The vertical singlet–triplet gap of thiopyrylium, by partitioning

Thiopyrylium, C₅H₅S⁺, is the planar ring S–CH–CH–CH–CH–CH, numbered 1 to 6 in that order. The ring atoms lie on a circle in the yz plane, with z pointing from its centre to S1 and numbers increasing from +z towards +y, and outside bonds are radial. Its bonds, and their symmetric copies, are S1–C2 = 1.69, C2–C3 = 1.39, C3–C4 = 1.40 and C–H = 1.09 Å. Ĥ is the Coulomb Hamiltonian of 6 π electrons (44 more are frozen) in 6 orbitals: π₁² π₂² π₃² of Hartree–Fock (RHF) in cc-pVDZ, and the 3 virtual π combinations closest to the STO-3G space. Its rounded integrals define a finite-basis problem, not the continuum one. Energies are in mEh, with totals counted from E(RHF) = −589.526 Eh. The Fock levels are π₁ −734 (33% on S1), π₂ −587 (40% on S1), π₃ −575 (28% each on C2 and C6), π₄ −97 (29% on C4), π₅ 9 (28% each on C3 and C5) and π₆ 198 (30% on C4). Percentages are uncertified weights of orbitals on atoms and, below, of vectors in excitations i → a of the RHF determinant (only the largest are listed). The active orbitals are then relaxed to minimize the mean energy of the two states below (CASSCF), and keep their names.

Bound G = E(triplet) − E(singlet) between the lowest states of each spin in these orbitals (labels in C₂v), from growing sets of perturbatively selected configurations. Bounds are rounded outwards. Widths are taken from the printed bounds; other table entries, intermediate steps and diagnostics use unrounded values.

As an exception, the bounds on G come from the printed bounds on the two energies. The Ritz bound U is rounded up.

Each set starts from the heaviest configuration in its spin's lowest state, as found by an untimed diagonalization. The kept configurations give a Ritz bound U, with residual r. Replacing Ĥ's block among the others by anything smaller gives a lower bound, as a small Schur complement. Two choices are a flat floor q, and a scaled diagonal U + κ(D − U), with D each configuration's mean energy. The best q and κ are found from that whole block, and proved by Cholesky factorizations. For small r, the scaled bound is usually about U − e₂/κ, where e₂ = Σr²/(D − U) is the second-order correction.

The singlet (95 ¹A₁ states) starts from RHF's occupations. Its largest second-order terms are 14.4 (π₂ π₃ → π₄ π₅), 10.1 (π₃² → π₅²) and 9.19 (π₂² → π₄²). With a residual norm of 211.10 and q = 163, the flat bound is 82.46 − √(80.54² + 211.10²) ≈ −143.5.
kept | ms | U | ‖r‖ | q | flat bound | e₂ | κ | scaled bound | state that limits κ
1 | 9 | 2.0 | 211 | 163 | −143.5 | 67.4 | 0.34 | −123.0 | 19% π₁ → π₄
3 | 8 | −10.8 | 190 | 192 | −129.4 | 49.4 | 0.37 | −110.2 | 27% π₂² → π₄²
8 | 8 | −38.3 | 149 | 197 | −121.6 | 23.7 | 0.49 | −85.8 | 9.4% π₁ π₂ → π₄ π₆
14 | 8 | −49.0 | 125 | 207 | −113.6 | 15.2 | 0.53 | −79.9 | 10% π₂² π₃² → π₄² π₅²
25 | 8 | −61.9 | 63.2 | 211 | −80.6 | 3.17 | 0.57 | −68.2 | 44% π₂ → π₄
43 | 10 | −64.4 | 47.6 | 493 | −69.4 | 1.56 | 0.69 | −67.1 | 8.0% π₁ π₃² → π₄² π₆
With 25 kept, the scaled bound is 1.8 under the uncertified −66.365, and the flat one 14. Plain U − e₂ is no bound: with 1 kept it gives −65.4, above that −66.365.

The triplet (93 ³A₁ states) starts from π₂ → π₄. Left outside is a state that is 82% π₃ → π₅, too low for a useful κ. With a residual norm of 202.26 and q = 111, the flat bound is 128.68 − √(17.68² + 202.26²) ≈ −74.4.
kept | ms | U | ‖r‖ | q | flat bound | e₂ | κ | scaled bound | state that limits κ
1 | 4 | 146.4 | 202 | 111 | −74.4 | – | – | – | 82% π₃ → π₅
4 | 5 | 139.4 | 197 | 113 | −72.0 | – | – | – | 83% π₃ → π₅
7 | 6 | 131.4 | 185 | 125 | −65.6 | – | – | – | 82% π₃ → π₅
14 | 7 | 102.9 | 146 | 152 | −29.6 | 25.1 | 0.29 | 32.1 | 65% π₃ → π₅
25 | 8 | 91.9 | 132 | 248 | −12.1 | 20.3 | 0.53 | 48.8 | 68% π₁ → π₄
42 | 11 | 73.3 | 78.2 | 699 | 62.1 | 5.42 | 0.68 | 64.2 | 16% π₁ π₃ → π₅ π₆
With 25 kept, the scaled bound is 18 under the uncertified 66.826, and the flat one 79. Plain U − e₂ is no bound: with 14 kept it gives 77.8, above that 66.826. Ignoring the signs outside the kept 25, as Gershgorin's discs do, would cut κ from 0.53 to −0.05.

Factorizations show that no other symmetry of either spin in this space falls below its bound. Row by row, with the better lower bound, G lies in [−76.4, 269.4], [−61.2, 249.6], [−27.3, 217.2], [81.1, 182.8], [110.7, 160.1] and [128.6, 140.4]. The last is [3.49, 3.83] eV, with a width of 8.9% of the uncertified |G| = 133.2 mEh. In this space the singlet is lower, as row 4 is the first to show.